Replacing the long-range repulsion in a C₁₂H₁₂ non-Kekulé diradical with one hexagon by a short-range lower bound

The molecule is C₁₂H₁₂, with the SMILES [CH2]C(=C)C=C([CH2])c1ccccc1. Its 12 carbons, numbered in that order, have one π orbital each, and the 12 bonds are 1–2–3, 4–5–6, 7–8–9–10–11–12, 2–4, 5–7 and 7–12. The Hamiltonian is H = −t Σ hᵢⱼ + U Σ nᵢ↑nᵢ↓ + Σ Vᵢⱼ(nᵢ − 1)(nⱼ − 1), where hᵢⱼ = Σσ (c†ᵢσ cⱼσ + h.c.) hops along a bond. Here t = 2.4 eV and U = 11.26 eV. The geometry is idealized as flat, with bonds of 1.4 Å, regular rings, radial bonds from the rings and 120° angles in the chains; 1–2–4–5, 2–4–5–7 and 4–5–7–8 are trans. The last sum has each pair of atoms once. At r Å apart, Vᵢⱼ is Ohno's form U/√(1 + (Ur/14.4)²) rounded to 0.01 eV, which at the shortest distances gives 7.59 eV at 1.40 Å, 5.25 eV at 2.425 Å and 4.68 eV at 2.80 Å.

E₀ is the lowest energy of this finite Pariser–Parr–Pople model with 12 π electrons. How much of the repulsion can a short-range model keep, while staying below it as an operator?

Bounds are rounded outwards (lower ones down, upper ones up), and the uniform repulsion W is rounded down. Errors come from the printed numbers.

Up to one-body terms the repulsion is ½Σᵢⱼ Vᵢⱼnᵢnⱼ, with Vᵢᵢ = U. Some of its rows are:
atom 1: 11.26, 7.59, 5.25, 5.25, 3.67, 3.28, 2.87, 2.31, 1.95, 1.92, 2.20, 2.77
atom 2: 7.59, 11.26, 7.59, 7.59, 5.25, 4.68, 3.67, 2.87, 2.31, 2.20, 2.51, 3.28
atom 3: 5.25, 7.59, 11.26, 5.25, 4.68, 5.25, 3.28, 2.77, 2.20, 2.02, 2.20, 2.77
atom 4: 5.25, 7.59, 5.25, 11.26, 7.59, 5.25, 5.25, 3.67, 2.87, 2.77, 3.28, 4.68
atom 5: 3.67, 5.25, 4.68, 7.59, 11.26, 7.59, 7.59, 5.25, 3.67, 3.28, 3.67, 5.25
atom 6: 3.28, 4.68, 5.25, 5.25, 7.59, 11.26, 5.25, 4.68, 3.28, 2.77, 2.87, 3.67

Put xᵢ = nᵢ − 1, so that Σxᵢ = 0; all eigenvalues below are on such neutral vectors. If V − W is positive semidefinite on them, dropping ½x·(V − W)x can only lower the energy. This is Onsager's argument, and it leaves the repulsion W and a one-body potential. The simpler model's ground state, tried in the full H, also gives an upper bound. A uniform on-site W can be as large as V's least eigenvalue, 1.688 eV, whose charge pattern is (0.03, −0.16, 0.04, 0.25, −0.44, 0.16, 0.54, −0.33, 0.24, −0.23, 0.24, −0.35). With W = 1.68 eV, the dropped term's mean in H's numerical ground state is spread over V's eigenvectors as follows.

eigenvalue v | ⟨x²⟩ along it | ½(v − 1.68)⟨x²⟩
1.688 | 0.8083 | 0.003
2.120 | 0.6692 | 0.147
2.439 | 0.5725 | 0.217
3.055 | 0.5429 | 0.373
3.329 | 0.4994 | 0.412
5.130 | 0.2550 | 0.440
5.902 | 0.2425 | 0.512
7.062 | 0.2257 | 0.607
9.239 | 0.2168 | 0.819
12.028 | 0.1316 | 0.681
22.422 | 0.0267 | 0.277

A small semidefinite program then chooses, for each of three ranges, a W that is positive semidefinite on neutral vectors and makes that mean nearly least, and V − W ⪰ 0 is checked exactly after rounding. The longest-ranged W is not shown. The table has each entry where some W isn't 0.

atom or pair | V | W on-site | W up to one bond
1 | 11.26 | 6.12 | 5.30
2 | 11.26 | 0.54 | 4.84
3 | 11.26 | 4.87 | 4.94
4 | 11.26 | 3.33 | 3.97
5 | 11.26 | 0.73 | 3.38
6 | 11.26 | 3.53 | 4.32
7 | 11.26 | 1.07 | 3.06
8 | 11.26 | 1.80 | 4.42
9 | 11.26 | 2.18 | 5.71
10 | 11.26 | 1.56 | 4.07
11 | 11.26 | 2.24 | 5.18
12 | 11.26 | 1.71 | 4.93
1–2 | 7.59 | 0 | 1.72
2–3 | 7.59 | 0 | 1.89
2–4 | 7.59 | 0 | 1.28
4–5 | 7.59 | 0 | 0.84
5–6 | 7.59 | 0 | 0.97
5–7 | 7.59 | 0 | 0.91
7–8 | 7.59 | 0 | 0.95
7–12 | 7.59 | 0 | 1.08
8–9 | 7.59 | 0 | 2.12
9–10 | 7.59 | 0 | 1.73
10–11 | 7.59 | 0 | 1.44
11–12 | 7.59 | 0 | 2.16

Each interacting model's energy is certified by Barta's inequality in Lieb's cone of spin-reflection-positive states, in about 14 s. The best determinant found, with Sᶻ = 1, gives −23.949 eV, which is 1.308 eV above the last row's upper bound. Errors are measured from that bound, as shares of this correlation energy.

W | largest eigenvalue of V − W | dropped term's mean in H's state | Σ⟨nᵢ↑nᵢ↓⟩ in the simpler model | E₀ ≥ | E₀ ≤ | lower bound's error
none (Hartree) | 22.42 | 8.009 | degenerate | −34.865 | – | 735%
uniform on-site | 20.74 | 4.488 | 2.46 | −30.497 | −24.313 | 401%
on-site | 19.90 | 3.581 | 2.34 | −29.378 | −24.577 | 315%
up to one bond | 14.78 | 1.614 | 2.23 | −27.004 | −25.104 | 134%
up to two bonds | 11.10 | 0.725 | 2.16 | −26.031 | −25.202 | 59%
all of V | 0.00 | 0.000 | 2.10 | −25.258 | −25.257 | –

Cutting V off in the fluctuations x, while keeping the one-body potential, isn't safe. Taking U alone or U and the bonds' Vᵢⱼ as W leaves least eigenvalues of −9.57 and −11.25 eV in V − W, and gives energies of about −14.448 and −31.420 eV, the first of which is above E₀.